How much do the electrons of As³⁺ repel?

The arsenic ion As³⁺ has 30 electrons and a fixed nucleus, with H = Σᵢ(−½∇ᵢ² − 33/rᵢ) + W (continuum, nonrelativistic, atomic units), where W sums 1/rᵢⱼ over 435 pairs. Bound ⟨W⟩ and ⟨Σ1/rᵢ⟩ in an exact ground state, of energy E.

Bounds are rounded outwards (lower ones down, upper ones up). The gap and percentages come from the printed numbers.

The Hartree–Fock determinant [Ar] 3d¹⁰ 4s² ¹S gives E ≤ −2232.2. So for any number t, a lower bound L on H + tW gives, in the ground state, t⟨W⟩ ≥ L − E ≥ L + 2232.2. Smearing the 30 electrons to Gaussians of width s lowers their repulsion, and their difference from a screening charge (charges q shaped like exp(−r²/a²)) has a positive Coulomb energy. Dropping that square gives Onsager's inequality W ≥ Σᵢu(rᵢ) − D, with u(r) = maxₛ[Σq erf(r/√(a² + s²))/r − 1/(√(2π)s)] and D = ΣΣqq′/√(π(a² + a′²)). That leaves independent electrons, whose lowest levels we add up. At t = 0, (q, a) = (1.9, 0.047), (6.7, 0.15), (14.8, 0.46), (6.4, 1) gives D ≤ 906.26 (the unrounded sum of self-energies near 30.6, 119, 190, 16.3 and cross terms near 91.4, 68.6, 13.7, 231, 47.8, 97.1). At a few radii, with one term for each Gaussian and the smeared electron's self-energy last, adding the terms as rounded:

r | best s | u(r) | screened charge 33 − ru
0.03 | 0.033 | 34 + 49 + 36 + 7 − 12 = 114 | 29.6
0.1 | 0.056 | 18.0 + 41.7 + 35.5 + 7.2 − 7.1 = 95.3 | 23.5
0.3 | 0.12 | 6.3 + 21.7 + 31.0 + 7.0 − 3.3 = 62.7 | 14.2
1 | 0.38 | 1.90 + 6.70 + 14.54 + 5.21 − 1.05 = 27.30 | 5.7
3 | 1.4 | 0.63 + 2.23 + 4.91 + 2.10 − 0.28 = 9.59 | 4.2

Lower bounds on the filled levels of −½∇² − 33/r + u are 1s² −434.88, 2s² −57.18, 2p⁶ −52.01, 3s² −9.16, 3p⁶ −7.28, 3d¹⁰ −3.83, 4s² −2.07, so E ≥ −1400.62 − 906.26 ≥ −2306.9. That gap, 74.7 or 3.3% of the upper bound's size, gets divided by t, so t can't be small, while a large t distorts the atom.

The ground state's kinetic energy is |E| (virial theorem), so rescaling it gives the sharper 2|E| − t⟨W⟩ ≤ 2√(|E||L|). As |E| − √(|E||L|) grows with |E| here, 2232.2 may stand for |E|. The table shows both versions.

t | L | ⟨W⟩, plain | ⟨W⟩, rescaled
−1 | −3335.1 | ≤ 1103 | ≤ 993
−0.95 | −3274.0 | ≤ 1097 | ≤ 992
−0.7 | −2982.3 | ≤ 1072 | ≤ 995
−0.5 | −2767.4 | ≤ 1071 | ≤ 1013
−0.3 | −2569.5 | ≤ 1125 | ≤ 1085
−0.2 | −2477.2 | ≤ 1225 | ≤ 1194
−0.1 | −2389.6 | ≤ 1574 | ≤ 1548
0.1 | −2229.5 | ≥ 27 | ≥ 27
0.2 | −2158.5 | ≥ 368 | ≥ 371
0.3 | −2097.4 | ≥ 449 | ≥ 456
0.5 | −1993.2 | ≥ 478 | ≥ 491
0.7 | −1912.9 | ≥ 456 | ≥ 473
1 | −1813.1 | ≥ 419 | ≥ 440

At t = −0.95, with u and D multiplied by 0.05, (q, a) = (1.9, 0.046), (6.6, 0.13), (17.6, 0.31), (4, 0.62) gives 0.05D ≤ 68.12 (the unrounded sum of self-energies near 1.57, 6.68, 19.9, 0.515 and cross terms near 5.13, 6.02, 0.690, 19.5, 2.35, 5.73) and, per electron, the lower bounds 1s² −537.38, 2s² −130.96, 2p⁶ −130.58, 3s² −57.14, 3p⁶ −56.95, 3d¹⁰ −56.60, 4s² −31.84, so H + tW ≥ −3205.82 − 68.12 ≥ −3274.0. Hence ⟨W⟩ ≤ 2(2232.2 − √(2232.2 × 3274.0))/(−0.95) ≤ 992.

At t = 0.5, with u and D multiplied by 1.5, (q, a) = (2.1, 0.051), (7.1, 0.17), (11.2, 0.62), (3.9, 3.5) gives 1.5D ≤ 806.54 (the unrounded sum of self-energies near 51.7, 177, 121, 2.60 and cross terms near 142, 64.0, 3.96, 209, 13.4, 20.8) and, per electron, the lower bounds 1s² −413.45, 2s² −46.41, 2p⁶ −39.84, 3s² −4.88, 3p⁶ −2.99, 12 at the edge of the continuum −0.01, so H + tW ≥ −1186.58 − 806.54 ≥ −1993.2. Hence ⟨W⟩ ≥ 2(2232.2 − √(2232.2 × 1993.2))/0.5 ≥ 491.

So 491 ≤ ⟨W⟩ ≤ 992, around the determinant's 842. The width is 60% of that value and 6.7 times the energy gap, and rescaling removed 16% of the plain interval. The virial theorem also gives 33⟨Σ1/rᵢ⟩ = ⟨W⟩ + 2|E|, so ⟨Σ1/rᵢ⟩ is between (491 + 4464.4)/33 ≥ 150 and (992 + 4613.8)/33 ≤ 170. The determinant has 2 × 32.5 + 2 × 7.2 + 6 × 7.1 + 2 × 2.3 + 6 × 2.2 + 10 × 1.9 + 2 × 0.7 ≈ 160, subshell by subshell. The ratio of repulsion to nuclear attraction, ⟨W⟩/(⟨W⟩ + 2|E|), lies between 0.096 and 0.182.